13 strictly correlated dipoles in a Gaussian dot with a dome-shaped core

In the continuous plane, 13 dipoles have a density ρ that is the sum of a part ∝ (1 − r²/4)³ for r < 2, holding 2, and a part ∝ exp(−r²/4), holding 11. Pairs at distance d repel with w = 1/d³. V is the least mean repulsion of any plan, a joint distribution of the 13 positions with density ρ.

Bounds on V are rounded outwards (lower ones down, upper ones up), and percentages come from the printed numbers unless stated otherwise.

A first bound uses only ∫r²ρ = 2·0.8 + 11·4 = 45.6. As Σ_{i<j} d² = 13Σ|r_i|² − |Σr_i|², the mean d² of the 78 pairs is at most (1/6)·45.6 = 7.6, and since w is falling and convex in d², V is at least 78 times w at that d²: V ≥ 3.7.

Upper bounds. The mean number N(r) within r is 1, 2, … at r = 0.471, 0.684, 0.864, 1.03, 1.20, 1.38, 1.57, 1.78, 2.01, 2.28, 2.61, 3.10. Cut ρ into 2600 thin annuli of equal weight, deal them into 200 equally likely configurations, optimize each one's angles and rotate it at random. Placing dipoles at N(r) = t, 1 + t, 2 + t, … for 0 < t < 1 gives V ≤ 19.676, the zigzag t, 2 − t, 2 + t, 4 − t, 4 + t, … gives 19.156, and annealing the deal gives 18.955 (9 s).

Lower bounds. Suppose w ≥ g = u(r) + u(r′) + Σ_{l≤L} K_l(r, r′) cos lθ at all radii and mutual angles θ, where each kernel K_l is positive semidefinite. Summed over all pairs and self-pairs, its term is a sum of squared multipole moments, which average at least those of ρ (zero for l > 0). So V ≥ 12∫ρu + ½∬ρρK₀ − ½Σ∫ρK_l(r, r). A semidefinite program finds g in 20 radial splines, and interval arithmetic checks it everywhere, lowering it slightly where needed. Gaps to the best plan are relative to its repulsion:
L | unknowns | V ≥ | gap | time | g at r = r′ = 1.5
0 | 210 | 7.178 | 62% | 6 s | 0.0370
1 | 420 | 13.196 | 30% | 8 s | 0.1014 + 0.1091 cos θ
2 | 630 | 16.507 | 13% | 11 s | 0.1883 + 0.2566 cos θ + 0.1053 cos 2θ
3 | 840 | 18.117 | 4.4% | 12 s | 0.2829 + 0.4154 cos θ + 0.2268 cos 2θ + 0.0809 cos 3θ
4 | 1050 | 18.656 | 1.6% | 13 s | 0.3633 + 0.5504 cos θ + 0.3289 cos 2θ + 0.1562 cos 3θ + 0.0515 cos 4θ
6 | 1470 | 18.796 | 0.84% | 24 s | 0.4104 + 0.6264 cos θ + 0.3915 cos 2θ + 0.2046 cos 3θ + 0.0843 cos 4θ + 0.0234 cos 5θ + 0.0007 cos 6θ
8 | 1890 | 18.804 | 0.80% | 41 s | 0.4106 + 0.6270 cos θ + 0.3924 cos 2θ + 0.2059 cos 3θ + 0.0844 cos 4θ + 0.0237 cos 5θ + 0.0014 cos 6θ + 0.0006 cos 7θ + 0.0005 cos 8θ
12 | 2730 | 18.815 | 0.74% | 78 s | 0.4105 + 0.6247 cos θ + 0.3870 cos 2θ + 0.2034 cos 3θ + 0.0829 cos 4θ + 0.0248 cos 5θ + 0.0018 cos 6θ + 0.0008 cos 7θ + 0.0020 cos 8θ + 0.0038 cos 9θ + 0.0020 cos 10θ + 0.0010 cos 11θ
Terms of g under 0.00005 in size are left out.

So 18.815 ≤ V ≤ 18.955. What follows is uncertified. In the best plan, multipole fluctuations account for 4% of the unrounded gap (l = 0), 10% (l = 1), 6% (l = 2), 4% (l = 5), 3% (l = 9) and 7% (l = 10). The rest is any other l, w − g on the plan's pairs, and discretization.

The bound's derivative approximates the Kantorovich potential v = δV/δρ; a trap −v would balance the repulsion. The last three columns are averages over the best plan, for a dipole at r and for the count within r:
r | N(r) | ρ | v − v(4) | outward force | distance to nearest neighbour | count's variance
0.21 | 0.21 | 1.5 | 10.4 | 2.7 | 0.90 | 0.2
0.36 | 0.60 | 1.4 | 9.79 | 4.3 | 0.89 | 0.2
0.67 | 1.93 | 1.2 | 7.97 | 6.4 | 0.90 | 0.5
0.9 | 3.21 | 1.0 | 6.41 | 6.6 | 0.92 | 0.2
1.1 | 4.40 | 0.86 | 5.13 | 6.0 | 0.95 | 0.6
1.3 | 5.57 | 0.70 | 4.00 | 5.1 | 1.0 | 0.3
1.6 | 7.17 | 0.49 | 2.69 | 3.8 | 1.1 | 0.6
1.9 | 8.54 | 0.36 | 1.78 | 2.6 | 1.2 | 0.5
2.2 | 9.72 | 0.26 | 1.17 | 1.7 | 1.4 | 0.4
2.6 | 10.97 | 0.16 | 0.652 | 1.0 | 1.7 | 0.3
3.4 | 12.39 | 0.049 | 0.159 | 0.38 | 2.2 | 0.4
4 | 12.80 | 0.016 | 0 | 0.19 | 2.7 | 0.2

How closely the rounded series for g follow w at r = r′ = 1.5 (rounded and not yet lowered, they can slightly exceed it):
θ | w | L = 1 | L = 2 | L = 4 | L = 12
15° | 16.6549 | 0.2068 | 0.5273 | 1.3160 | 1.5342
30° | 2.1362 | 0.1959 | 0.4632 | 0.9787 | 1.0805
45° | 0.6609 | 0.1785 | 0.3697 | 0.5905 | 0.6125
60° | 0.2963 | 0.1560 | 0.2640 | 0.2921 | 0.2938
75° | 0.1642 | 0.1296 | 0.1635 | 0.1362 | 0.1610
90° | 0.1048 | 0.1014 | 0.0830 | 0.0859 | 0.1046
105° | 0.0742 | 0.0732 | 0.0307 | 0.0722 | 0.0741
120° | 0.0570 | 0.0469 | 0.0074 | 0.0541 | 0.0569
150° | 0.0411 | 0.0069 | 0.0187 | 0.0253 | 0.0410
180° | 0.0370 | −0.0077 | 0.0370 | 0.0371 | 0.0277

Each program's dual is a relaxed pair distribution. In any plan 13 + 2⟨Σ_{i<j} cos lθ⟩ is a mean square, but these distributions need to keep it nonnegative only for l ≤ L:
l | L = 1 | L = 2 | L = 4 | L = 12 | plan
1 | 0.1 | 0.1 | 0.6 | 0.3 | 0.2
2 | −134 | 0.9 | 1.1 | 1.5 | 1.7
3 | 45 | −117 | 0.4 | 0.5 | 1.2
4 | 146 | 60 | 8 | 9 | 10
5 | −37 | 17 | −57 | 4 | 4
6 | −95 | 107 | 70 | 9 | 8